Order of two Bloch levels at K in a hexagonal lattice with space group P6/mmm

A particle in the infinite continuum has H = −∇² + V, with

V = 0.4 C₁ + 0.5 C₂
C₁ = cos x + cos y + cos(x − y)
C₂ = [cos x + cos y + cos(x − y)] cos z

The coordinates are the phases bᵢ·r of the cell's reciprocal basis, so ∇² = ∂x² + ∂x∂y + ∂y² + 0.5∂z², with energies in units of ħ²b₁²/2m. Reciprocal vectors G = (h, j, l) have integer entries, and |G|² = h² + hj + j² + 0.5l².

At Bloch vectors ±k, with k = (1/3, 1/3, 0), sector A is even under (x, y, z) → (−x, −x + y, z) and (−x + y, −x, −z), and odd under (−x + y, y, z). Sector B is even under (x, y, −z), and odd under (−x, −x + y, z) and (x, x − y, z). Bound their lowest levels, E_A and E_B, and Δ = E_B − E_A.

Bounds are rounded outwards (lower ones down, upper ones up), and each term in a sum's upper bound is rounded up. Percentages, and bounds on Δ for this V, come from the printed numbers.

Term by term V ≥ −(0.4×3 + 0.5×3) = −2.7, and subdividing the cell proves V ≥ v = −1.36.

Sector A has symmetrized waves of kinetic energy 1/3, 5/6, 4/3, …, of which six are needed.

function | kinetic energy t | mean square
f₁ = sin(2x/3 − y/3) − sin(x/3 − 2y/3) − sin(x/3 + y/3) | 1/3 | 3/2
f₂ = [sin(2x/3 − y/3) − sin(x/3 − 2y/3) − sin(x/3 + y/3)] cos z | 5/6 | 3/4
f₃ = sin(4x/3 − 2y/3) − sin(2x/3 − 4y/3) − sin(2x/3 + 2y/3) | 4/3 | 3/2
f₄ = [sin(4x/3 − 2y/3) − sin(2x/3 − 4y/3) − sin(2x/3 + 2y/3)] cos z | 11/6 | 3/4
f₅ = sin(5x/3 − 4y/3) + sin(5x/3 − y/3) − sin(4x/3 − 5y/3) − sin(4x/3 + y/3) − sin(x/3 − 5y/3) − sin(x/3 + 4y/3) | 7/3 | 3
f₆ = [sin(5x/3 − 4y/3) + sin(5x/3 − y/3) − sin(4x/3 − 5y/3) − sin(4x/3 + y/3) − sin(x/3 − 5y/3) − sin(x/3 + 4y/3)] cos z | 17/6 | 3/2

C₁f₁ = f₁ − f₃ + (1/2) f₅
C₂f₁ = f₂ − f₄ + (1/2) f₆
Vf₁ = 0.4 f₁ + 0.5 f₂ − 0.4 f₃ − 0.5 f₄ + 0.2 f₅ + 0.25 f₆

So f₁ has energy θ = 1/3 + 0.4 = 11/15, and squared couplings (after normalization) w₂ = 0.5²/2 = 0.125, w₃ = 0.4² = 0.16, w₄ = 0.5²/2 = 0.125, w₅ = 0.2²×2 = 0.08 and w₆ = 0.25² = 0.0625. W = V − v is nonnegative with mean 1.76 in f₁, so Cauchy–Schwarz gives W ≥ |Wf₁⟩⟨Wf₁|/⟨f₁, Wf₁⟩ (Aronszajn). This rank-one term lifts the lowest level of −∇² + v from −77/75 to at least E, for any E between that and the next level, −79/150, at which Σ w/(t + v − E) ≤ 1.76²/(E + 77/75) − 1.76. At E = −0.56 the left side is 0.125/(1/30) + 0.16/(8/15) + 0.125/(31/30) + 0.08/(23/15) + 0.0625/(61/30) ≤ 3.750 + 0.300 + 0.121 + 0.053 + 0.031 = 4.255 and the right is at least 4.877, so E_A ≥ −0.56. V averages 0.4 in f₂, so f₁ + u f₂ has energy (11/15 + 0.5 u + (37/60) u²)/(1 + 0.5 u²), and u = −0.73 gives E_A ≤ 0.56.

Sector B starts at t = 1/3, 5/6, 4/3, …, of which eight are needed.

function | t | mean square
g₁ = cos(2x/3 − y/3) − cos(x/3 + y/3) | 1/3 | 1
g₂ = cos(2x/3 − y/3) cos z − cos(x/3 + y/3) cos z | 5/6 | 1/2
g₃ = cos(4x/3 − 2y/3) − cos(2x/3 + 2y/3) | 4/3 | 1
g₄ = cos(4x/3 − 2y/3) cos z − cos(2x/3 + 2y/3) cos z | 11/6 | 1/2
g₅ = cos(5x/3 − y/3) − cos(4x/3 + y/3) | 7/3 | 1
g₆ = cos(5x/3 − 4y/3) − cos(x/3 + 4y/3) | 7/3 | 1
g₇ = cos(5x/3 − y/3) cos z − cos(4x/3 + y/3) cos z | 17/6 | 1/2
g₈ = cos(5x/3 − 4y/3) cos z − cos(x/3 + 4y/3) cos z | 17/6 | 1/2

C₁g₁ = −(1/2) g₁ − (1/2) g₃ + (1/2) g₅ + (1/2) g₆
C₂g₁ = −(1/2) g₂ − (1/2) g₄ + (1/2) g₇ + (1/2) g₈
Vg₁ = −0.2 g₁ − 0.25 g₂ − 0.2 g₃ − 0.25 g₄ + 0.2 g₅ + 0.2 g₆ + 0.25 g₇ + 0.25 g₈

Here θ = 1/3 − 0.2 = 2/15, and w₂ = 0.25²/2 = 0.03125, w₃ = 0.2² = 0.04, w₄ = 0.25²/2 = 0.03125, w₅ = 0.2² = 0.04, w₆ = 0.2² = 0.04, w₇ = 0.25²/2 = 0.03125 and w₈ = 0.25²/2 = 0.03125. Now W has mean 1.16, and E = −0.55 lies between −77/75 and −79/150. The sum is 0.03125/(7/300) + 0.04/(157/300) + 0.03125/(307/300) + 0.08/(457/300) + 0.0625/(607/300) ≤ 1.340 + 0.077 + 0.031 + 0.053 + 0.031 = 1.532, against 1.16²/(143/300) − 1.16 ≥ 1.662, so E_B ≥ −0.55. V averages −0.2 in g₂, so g₁ + u g₂ has energy (2/15 − 0.25 u + (19/60) u²)/(1 + 0.5 u²), and u = 0.45 gives E_B ≤ 0.08.

So far −1.11 ≤ Δ ≤ 0.64, which leaves the order open. Now let P project on a sector's n functions of least kinetic energy, listed above or not. Ritz's upper bound ignores the rest. Schur's lower bound keeps the couplings to them, but lowers V to −1.36 among them. Aronszajn's lowers W = V + 1.36 ≥ 0 to WP(PWP)⁻¹PW, and also bounds the second level, which Temple's inequality needs.

sector | n | Ritz (upper) | Schur | Aronszajn | Temple | (upper − best lower)/splitting | time
A | 1 | 0.74 | −0.66 | −0.56 | no bound | 259% | 4 ms
A | 3 | 0.49 | 0.09 | 0.21 | −1.07 | 56% | 5 ms
A | 7 | 0.440 | 0.420 | 0.422 | 0.292 | 3.6% | 5 ms
A | 17 | 0.42885 | 0.42866 | 0.42867 | 0.42532 | 0.036% | 5 ms
A | 38 | 0.42870486 | 0.42870410 | 0.42870412 | 0.42867838 | 0.00015% | 7 ms
B | 1 | 0.14 | −0.59 | −0.55 | no bound | 138% | 4 ms
B | 3 | 0.04 | −0.22 | −0.16 | −0.51 | 40% | 3 ms
B | 8 | −0.038 | −0.101 | −0.093 | −0.203 | 11% | 4 ms
B | 18 | −0.0688 | −0.0740 | −0.0735 | −0.0978 | 0.94% | 6 ms
B | 43 | −0.072391 | −0.072443 | −0.072441 | −0.073014 | 0.010% | 8 ms
B | 99 | −0.07243412 | −0.07243430 | −0.07243430 | −0.07243770 | 3.6×10⁻⁵% | 20 ms

Hence −0.50113916 ≤ Δ ≤ −0.50113824, and B is lower. Among all the levels at this k (uncertified), E_A is band 3 and E_B is shared by bands 1 and 2.

First-order perturbation theory gives Δ = −0.6. Second order gives 11/15 − 0.125/0.5 − 0.16/1 − 0.125/1.5 − 0.08/2 − 0.0625/2.5 ≈ 0.175 for A, which is provably too low, by about 51% of |Δ|. For B it gives 2/15 − 0.03125/0.5 − 0.04/1 − 0.03125/1.5 − 0.08/2 − 0.0625/2.5 ≈ −0.055, which is provably too high, by about 3.5% of |Δ|.

By Hellmann–Feynman, ⟨C⟩ is a level's slope in that term's amplitude. The means in the converged states are uncertified, and the last column is proved.

term | mean in f₁ | in state A | in g₁ | in state B | Δ without the term
C₁ | 1 | 0.22 | −1/2 | −0.85 | [0.220, 0.221]
C₂ | 0 | −0.40 | 0 | −0.51 | [−0.448, −0.447]

Removing C₁ reverses the order.